Frustrating spins 1 on a polyhedron of 10 triangles and 2 quadrilaterals

All 9 sites have spin s = 1. H = Σ J Sᵢ·Sⱼ over 19 bonds:
J = 1 on 1–2, 1–8, 2–3, 3–4, 4–5, 4–6, 5–9, 6–8, 7–8, 7–9
J = x on 1–6, 2–4, 2–8, 3–6, 4–8, 4–9, 5–6, 6–7, 8–9
As x rises from 0, bound the first point x* at which the ground state's total spin changes.

Bounds are rounded outwards (lower ones down, upper ones up), and the intercepts and slopes of the states' lines are rounded up. Percentages come from the printed bounds.

Write H = A + xB. For x ≤ 0, Lieb–Mattis applies to the sublattices {1,3,5,6,7} and {2,4,8,9}, of spins 5×1 = 5 and 4×1 = 4, so S = 1. Let E be the lowest energy with S = 1, and F that of the other 9 sectors. Certified diagonalization (0.4 s) gives, at x = 0:
S | multiplets | energy ≥ | slope ⟨B⟩ ≤
0 | 232 | −11.953 | 5.972
1 | 603 | −13.347 | 7.597
2 | 750 | −12.254 | 7.659
3 | 672 | −10.650 | 7.625
4 | 468 | −8.527 | 7.602
The 5 sectors left out have energy ≥ −5.869.

Split B into solvable pieces, with S(…) summing spins:
  S₆·S(1,3,5,7) ≥ −1×(4 + 1) = −5
  0.5 S(2,9)·S(4,8) ≥ −0.5×2×(2 + 1) = −3
  0.25 S(2,4,8)² ≥ 0; likewise S(4,8,9)²
Pairs in several pieces get their full J: 2×0.5 = 1 on 2–4, 4–8 (and pairs equivalent by symmetry). Subtract the squares' s(s+1) terms, 1.5×2 = 3. So B ≥ −5 − 3 − 3 = −11. By Weyl, F ≥ −12.254 − 11x while E's state at x = 0 gives E ≤ −13.346 + 7.597x, so x* ≥ 1.092/18.597 ≥ 0.0587.

E and F are concave, so they lie above their chords and below their states' lines ⟨A⟩ + x⟨B⟩. The spin holds while one of E's lines is under F's chords, and has changed once one of F's lines is under E's chords. A coarse scan first finds the spin changed at x = 0.5, so start there.
x = 0.5: E ≥ −10.934 with line −8.743 − 4.379x, and F ≥ −11.184 (S = 0) with line −8.943 − 4.479x.
  −13.346 + 7.597x minus F's chord is −1.092 at 0 and 1.6365 at 0.5, so x* ≥ 0.5×1.092/2.7285 ≥ 0.20.
  −8.943 − 4.479x minus E's chord is 4.404 at 0 and −0.2485 at 0.5, so x* ≤ 0.5×4.404/4.6525 ≤ 0.48.
x = 0.3: E ≥ −11.303 with line −12.953 + 5.503x, and F ≥ −10.845 (S = 0) with line −11.308 + 1.549x.
  [0, 0.3] is safe: at worst, at 0.3, −11.302 < −10.845.
  −12.953 + 5.503x minus F's chord is −0.4571 at 0.3 and 0.9825 at 0.5, so x* ≥ 0.3 + 0.2×0.4571/1.4396 ≥ 0.363.
  −8.943 − 4.479x minus E's chord is 1.0163 at 0.3 and −0.2485 at 0.5, so x* ≤ 0.3 + 0.2×1.0163/1.2648 ≤ 0.461.
x = 0.4: E ≥ −10.858 with line −12.02 + 2.907x, and F ≥ −10.768 (S = 0) with line −9.281 − 3.712x.
  [0.3, 0.4] is safe: at worst, at 0.4, −10.857 < −10.768.
  −12.02 + 2.907x minus F's chord is −0.0892 at 0.4 and 0.6175 at 0.5, so x* ≥ 0.4 + 0.1×0.0892/0.7067 ≥ 0.412.
  −9.281 − 3.712x minus E's chord is 0.0922 at 0.4 and −0.203 at 0.5, so x* ≤ 0.4 + 0.1×0.0922/0.2952 ≤ 0.432.
x = 0.44: E ≥ −10.7899 with line −10.876 + 0.196x, and F ≥ −10.9245 (S = 0) with line −9.1098 − 4.1241x.
  −12.02 + 2.907x minus F's chord is −0.0892 at 0.4 and 0.18358 at 0.44, so x* ≥ 0.4 + 0.04×0.0892/0.27278 ≥ 0.4130.
  −9.1098 − 4.1241x minus E's chord is 0.09856 at 0.4 and −0.134504 at 0.44, so x* ≤ 0.4 + 0.04×0.09856/0.233064 ≤ 0.4170.
x = 0.415: E ≥ −10.8201 with line −11.6918 + 2.1006x, and F ≥ −10.8241 (S = 0) with line −9.209 − 3.8917x.
  −11.6918 + 2.1006x minus F's chord is −0.08356 at 0.4 and 0.004049 at 0.415, so x* ≥ 0.4 + 0.015×0.08356/0.087609 ≥ 0.4143.
  −9.209 − 3.8917x minus E's chord is 0.09232 at 0.4 and −0.0039555 at 0.415, so x* ≤ 0.4 + 0.015×0.09232/0.0962755 ≤ 0.4144.

So 0.4143 ≤ x* ≤ 0.4144. The width is 0.024% of the lower end, and Weyl's bound reached 14% of that end. To first order in x, S = 0 would cross at (−11.953 + 13.347)/(7.597 − 5.972) ≈ 0.858. Classical spins start to cant near 0.276. Further diagonalization finds a ground state with S = 0 at x = 0.416 and 0.5; S = 1 at x = 1; S = 2 at x = 1.5, 2 and 3; S = 3 at x = 5 and 10.